Nucleation of superconductivity in a film in a stepped magnetic field

The linearized Ginzburg–Landau operator H = −∂²/∂x² + (−i∂/∂y − A(x))² + V(x) acts in the continuum strip, with ∂ψ/∂x = ½ψ at x = 0 and ∂ψ/∂x = 0 at x = 3.5. The field B = A′ is 2 for 0 < x < 1, 0 for 1 < x < 1.5 and 0 for 1.5 < x < 3.5, and A(0) = 0. V is −0.5 for 1.5 < x < 3.5, and otherwise 0. Enclose E, the bottom of the spectrum.

Bounds are rounded outwards (lower ones down, upper ones up), and the least values of G and the parabolas' minima are rounded down. Gaps come from the printed numbers.

Here A = 2x, 2 and 2 in turn. For ψ = e^(iky)f(x), the potential for f is (A − k)² + V, with lowest level E(k).

From above, take f = 8x − x² on 0 < x < 3.5.
x | ∫f² | ∫f′² | ∫Af² | ∫A²f²
0 to 1 | 263/15 | 148/3 | 389/15 | 4316/105
1 to 1.5 | 17153/480 | 91/6 | 17153/240 | 17153/120
1.5 to 3.5 | 43943/120 | 62/3 | 43943/60 | 43943/30
The best k is ⟨A⟩ ≈ 1.97823, with energy 0.2030 + 3.9308 − 3.9134 − 0.4365 (the last from V), so E ≤ −0.216.

At k = 2, for any continuous F, expanding ∫(f′ + Ff)² ≥ 0 bounds E(k) by the least of G = F′ − F² + (A − 2)² + V.
x | F | G | least
0 to 0.25 | −0.5 − 1.68x | 2.07 − 9.68x + 1.1776x² | −0.277
0.25 to 0.5 | −0.85 − 0.28x | 2.9975 − 8.476x + 3.9216x² | −0.261
0.5 to 0.75 | −1.15 + 0.32x | 2.9975 − 7.264x + 3.8976x² | −0.259
0.75 to 1 | −1.21 + 0.4x | 2.9359 − 7.032x + 3.84x² | −0.284
1 to 1.25 | −1.17 + 0.36x | −1.0089 + 0.8424x − 0.1296x² | −0.297
1.25 to 1.5 | −1.02 + 0.24x | −0.8004 + 0.4896x − 0.0576x² | −0.279
1.5 to 1.75 | −1.62 + 0.64x | −2.4844 + 2.0736x − 0.4096x² | −0.296
1.75 to 2 | −1.27 + 0.44x | −1.6729 + 1.1176x − 0.1936x² | −0.310
2 to 2.25 | −1.11 + 0.36x | −1.3721 + 0.7992x − 0.1296x² | −0.293
2.25 to 2.5 | −0.93 + 0.28x | −1.0849 + 0.5208x − 0.0784x² | −0.310
2.5 to 2.75 | −0.93 + 0.28x | −1.0849 + 0.5208x − 0.0784x² | −0.273
2.75 to 3 | −0.82 + 0.24x | −0.9324 + 0.3936x − 0.0576x² | −0.286
3 to 3.25 | −0.7 + 0.2x | −0.79 + 0.28x − 0.04x² | −0.310
3.25 to 3.5 | −0.7 + 0.2x | −0.79 + 0.28x − 0.04x² | −0.303
The boundary terms have the right sign, as F(0) = −0.5 ≥ −0.5 and F(3.5) = 0 ≤ 0, so E(2) ≥ −0.310, against an uncertified estimate of −0.261.

A ranges from 0 to 2, and beyond those k the potential only rises. In between, E(k) − k² is a minimum of functions linear in k, so it's concave and lies above its chords. Fine step potentials bound E(k) at each node:
k | E(k) ≥ | parabola below E back to the last node (rounded) | its minimum
0 | 2.455 | – | –
1.6 | −0.126 | k² − 3.2131k + 2.4550 | −0.126 at 1.6
2 | −0.261 | k² − 3.9375k + 3.6140 | −0.262 at 1.97
The weakest stretch, 1.6 to 2, gives E ≥ −0.262.

Finite elements at k = 1.977 give E ≤ −0.261490. Adding nodes where the bound is weakest, with each E(k) bounded to five places:
nodes | weakest k | lower | gap/max abs(B) | seconds
2 | 1.68 | −0.37 | 0.054 | 0.08
4 | 1.98 | −0.261554 | 3.2e-5 | 0.1
5 | 1.98 | −0.261510 | 1.0e-5 | 0.1
With 5 nodes, the parabolas stay above the unrounded upper bound outside [1.9, 1.98], so any minimizing k lies there.

At k = 1.977, ⟨x⟩ ≈ 2.50, ⟨(A − k)²⟩ ≈ 0.0241 and E″ ≈ 1.9, and the regions hold 0.0355, 0.0667 and 0.8978 of the state (uncertified).